Two qubits with XX coupling, and one mode with tilted coupling

With Pauli matrices X, Y, Z and an untruncated oscillator a, in units of a's quantum,
H = Z₁ + Z₂ − 0.5X₁X₂ + a†a + (X₁ + X₂ + 0.5(Z₁ + Z₂))(a + a†).
Bound the ground energy E from below, by sums of squares and by constraints on the ground state's moments.

Bounds are rounded outwards (lower ones down, upper ones up). Gaps and percentages come from the printed numbers.

H is real and commutes with the relabelling (2 → 1, 1 → 2). A Ritz state with up to 25 quanta gives E ≤ −6.38322388, which is S ≈ 4.32 below the uncoupled level at −2.062. Dropping the square A†A with A = X₁ + X₂ + 0.5(Z₁ + Z₂) + a leaves −2.5 + Z₁ + Z₂ − 2.5X₁X₂ − X₁Z₂ − Z₁X₂ − 0.5Z₁Z₂, so E ≥ −6.5000, a gap of 0.027 S.

Any other squares A†A may be dropped too, if what remains acts on the qubits alone. Letting A combine a, a† and qubit operators of the same symmetry gives −6.3882, closing 96% of that gap. Further terms in A, the best pair first, with the runners-up in brackets:
Z₁Z₂a and Z₁Z₂a†: −6.3876, 96% closed (in their place, the pair with Y₁Y₂a would reach about −6.3876 and that with X₁X₂a −6.3877).

Allowing every A that is linear in the oscillator is the same as minimizing ⟨H⟩ over moments of degree 2 with all ⟨A†A⟩ ≥ 0, and gives −6.38322391. An eigenstate also has ⟨[H, O]⟩ = 0.
A ground state has ⟨O†[H, O]⟩ ≥ 0 as well, since O cannot lower its energy. One case limits the fourth moment:
O = a²: ⟨2(X₁a†²a + X₂a†²a) + Z₁a†²a + Z₂a†²a + 2a†²a²⟩ ≤ 0.

In the table O runs over the products whose commutator fits the degree, and ⟨Oᵢ†[H, Oⱼ]⟩ is a positive matrix. A row keeps the bound from a subset of its constraints if that came out higher.
constraints | moments | lower bound | gap/S | time
degree 2: squares | 33 | −6.38322391* | 6.9e-9 | 10 ms
and [H, O] | 33 | −6.38322390* | 4.6e-9 | 20 ms
and O†[H, O] | 33 | −6.38322390* | 4.6e-9 | 40 ms
degree 4: squares alone | 80 | −6.38322391 | 6.9e-9 | 30 ms
and O†[H, O] for O = a² | 80 | −6.38322390* | 4.6e-9 | 50 ms
and [H, O] | 80 | −6.38322390* | 4.6e-9 | 50 ms
and O†[H, O] | 80 | −6.38322390* | 4.6e-9 | 0.2 s
*Proved, but the solver was too inaccurate to tell whether these constraints give more.
The solver's residuals are bounded with the ground state's ‖aᵏψ‖ ≤ 3ᵏ, which follows from taking those powers for O. Maximizing ⟨H⟩ under the last row's constraints gives E ≤ −4.76 with no trial state.

With ⟨H⟩ held below the Ritz bound, the sixth row encloses these moments of the equal mixture of ground states:
moment | first row's optimum (uncertified) | proved
⟨Z₁⟩ | −0.557 | [−0.5571, −0.5570]
⟨X₁X₂⟩ | 0.694 | [0.6939, 0.6940]
⟨X₁a⟩ | −1.847 | [−1.8470, −1.8469]
⟨Z₁a⟩ | −1.225 | [−1.2247, −1.2246]
⟨a²⟩ | 4.918 | [4.9184, 4.9185]
⟨a†a⟩ | 4.915 | [4.9148, 4.9149]